Relaxation rate of a facilitated spin chain with a softened constraint

In equilibrium the sites of an infinite chain independently hold 0 or 1, with probabilities 1/4 and 3/4. Site i is redrawn at rate 1 if all of {i − 1, i + 1} are 1, and at rate 1/4 otherwise. Bound the generator's gap Δ.

All bounds are rounded outwards (lower ones down, upper ones up). The percentage width comes from the printed bounds, as does the percentage after “at least”, which is rounded down.

Minus the generator is H = Σhᵢ, where hᵢ = g(1 − average over site i), and the rate g depends on the context, which is written with a dot for that site. Comparison with independent sites gives Δ ≥ 1/4.

On 2 free sites (in parentheses) between fixed ones, the nonzero blocks of H are
0(00,01,10,11)0: [[6,−3,−3,0], [−1,4,0,−3], [−1,0,4,−3], [0,−1,−1,2]]/16, eigenvalues 0, 1/4 (×2), 1/2
0(00,01,10,11)1 (and 1 more with this spectrum): [[6,−3,−3,0], [−1,4,0,−3], [−1,0,13,−12], [0,−1,−4,5]]/16, characteristic polynomial x(4x − 1)(64x² − 96x + 29), eigenvalues 0, 1/4, (6 − √7)/8, (6 + √7)/8
1(00,01,10,11)1: [[6,−3,−3,0], [−1,13,0,−12], [−1,0,13,−12], [0,−4,−4,8]]/16, characteristic polynomial x(16x − 13)(16x² − 27x + 8), eigenvalues 0, (27 − √217)/32, 13/16, (27 + √217)/32

On 3 free sites, the slowest blocks of H are
0(000,001,010,011,100,101,110,111)0: [[9,−3,−3,0,−3,0,0,0], [−1,7,0,−3,0,−3,0,0], [−1,0,7,−3,0,0,−3,0], [0,−1,−1,5,0,0,0,−3], [−1,0,0,0,7,−3,−3,0], [0,−1,0,0,−1,14,0,−12], [0,0,−1,0,−1,0,5,−3], [0,0,0,−1,0,−4,−1,6]]/16, characteristic polynomial x(4x − 1)²(8x − 3)(2x − 1)²(64x² − 120x + 53), eigenvalues 0, 1/4 (×2), 3/8, 1/2 (×2), (15 − √13)/16, …
0(000,001,010,011,100,101,110,111)1 (and 1 more with this spectrum): [[9,−3,−3,0,−3,0,0,0], [−1,7,0,−3,0,−3,0,0], [−1,0,16,−12,0,0,−3,0], [0,−1,−4,8,0,0,0,−3], [−1,0,0,0,7,−3,−3,0], [0,−1,0,0,−1,14,0,−12], [0,0,−1,0,−1,0,14,−12], [0,0,0,−1,0,−4,−4,9]]/16, eigenvalues 0, 1/4, 0.363, 0.455, 0.647, …

A short certificate, checked exactly, is M = {h₁,h₂} + ΣᵢΣ_P aᵢ(P) g(P) Pᵢ ≥ 0, where h = Σg(P) P, with one projector P for each context:
context | g | a₁, a₂ | g − Σa
0·0 | 1/4 | −0.04, −0.04 | 0.33
0·1 | 1/4 | 0.02, −0.1 | 0.33
1·0 | 1/4 | −0.1, 0.02 | 0.33
1·1 | 1 | 0.4, 0.27 | 0.33
The anticommutators have total weight 1 at distance 1, as in H², and farther terms commute and have products ≥ 0. So the translates of M add up to at most H² − 0.33H, and Δ ≥ 0.33.

Upper bounds. A test function Σₓe^(ikx)uₓ gives Δ ≤ f/S, its Dirichlet form over its variance, per site. Below, [w] is 1 where the string w occurs and 0 elsewhere. For u = [00] at k = 0, f sums probability × rate × |change|² over one direction of each move that contributes: 0(1→0)0 3/64 × 1/16 × 4; 0(1→0)1 9/64 × 1/16 × 1; 1(1→0)0 9/64 × 1/16 × 1. S is the Fourier sum of the covariances at all distances, and both come from unrounded values. The best few distinct bounds from each length of string, with k the best multiple of π/2 or π/3 for each u:
u | mean | covariance at distance 0, 1, … | k | S | f | Δ ≤
[0] | 1/4 | 3/16 | 0 | 3/16 | 129/1024 | 43/64
[00] | 1/16 | 15/256, 3/256 | 0 | 21/256 | 15/512 | 5/14
[11] | 9/16 | 63/256, 27/256 | π | 9/256 | 9/512 | 1/2
[000] | 1/64 | 63/4096, 15/4096, 3/4096 | 0 | 99/4096 | 99/8192 | 1/2
[001] | 3/64 | 183/4096, −9/4096, −9/4096 | 0 | 147/4096 | 123/8192 | 41/98
[1001] | 9/256 | 0.0339, −81/65536, −81/65536, 27/65536 | 2π/3 | 2439/65536 | 2331/131072 | 259/542
[10011] | 27/1024 | 0.0257, −0.000695, −0.000695, −0.000695, … | π/2 | 0.02753 | 0.01866 | 0.678
[001001] | 9/4096 | 0.00219, −4.83×10⁻⁶, −4.83×10⁻⁶, 0.0000982, … | 2π/3 | 0.00241 | 0.00202 | 0.839
Optimizing u on 2, 3, 7, 9 sites (2, 4, 64, 256 parameters, 0.4 s) gives Δ ≤ 0.3424, 0.340931, 0.340926, 0.340926 at k = 0.

Lower bounds. Let εₘ be the least nonzero level of m consecutive terms with the worst fixed boundary. Terms more than 1 apart commute, so their products are ≥ 0, and ‖h‖ ≤ 1. Squaring the block and adding its translates, as Knabe did, then gives Δ ≥ (mεₘ − 1)/(m − 1). Gosset and Mozgunov's weights j(m + 1 − j) on the terms give (75/77)(ε₈ − 1/15) at m = 8. More flexibly, a semidefinite program makes Σᵢⱼhᵢhⱼ/(m − |i − j|) − γΣhᵢ/m + Y⊗1 − 1⊗Y ≥ 0 on the block, where Y acts on the excited states of m − 1 terms, within each class of strings that they connect. Over all translates Y cancels and only distant products are missing, so H² ≥ γH and Δ ≥ γ.
m | largest matrix | εₘ ≥ | that boundary | Knabe | Gosset–Mozgunov | unknowns in Y | γ | seconds
2 | 4 | 1/4 | 0…0 | none | none | 4 | 0.3367 | 0.02
3 | 8 | 1/4 | 0…0 | none | none | 24 | 0.340901 | 0.02
4 | 16 | 1/4 | 0…0 | none | 5/84 | – | not run | <0.01
5 | 32 | 1/4 | 0…0 | 1/16 | 0.117 | – | not run | <0.01
6 | 64 | 1/4 | 0…0 | 1/10 | 4/27 | – | not run | 0.01
7 | 128 | 0.249999 | 0…0 | 0.124 | 0.166 | – | not run | 0.04
8 | 256 | 0.249999 | 0…0 | 0.142 | 0.178 | – | not run | 0.1

What mattered at m = 3. Each version of that inequality is limited by a worst block state (uncertified), whose products at distance 0, 1, … add up to about the best γ, in units of its energy. With Y = 0 it has 50, ≈0, 50% of its energy on successive terms (averaged over degenerate states), whereas Y forces equal shares.
version | % of its energy in the leading contexts | products by distance | γ
Y = 0 | 0·1: 37.5, 1·0: 37.5, 0·0: 25.0 | 0.250, ≈0, ≈0 | 0.249
no products beyond distance 1 | 0·1: 36, 1·0: 36, 0·0: 23, 1·1: 5 | 0.289, 0.047 | 0.3367
full | 0·1: 32, 1·0: 32, 0·0: 31, 1·1: 5 | 0.290, 0.050, 0.001 | 0.340901

So 0.340901 ≤ Δ ≤ 0.340926, a width of 0.0073% of the upper bound. The level ε₈ ≤ 0.250001, with 50, ≈0, ≈0, ≈0, ≈0, ≈0, ≈0, 50% of its energy on successive terms (averaged over its degenerate states), lies at least 26% below Δ: the ends put it inside the bulk gap.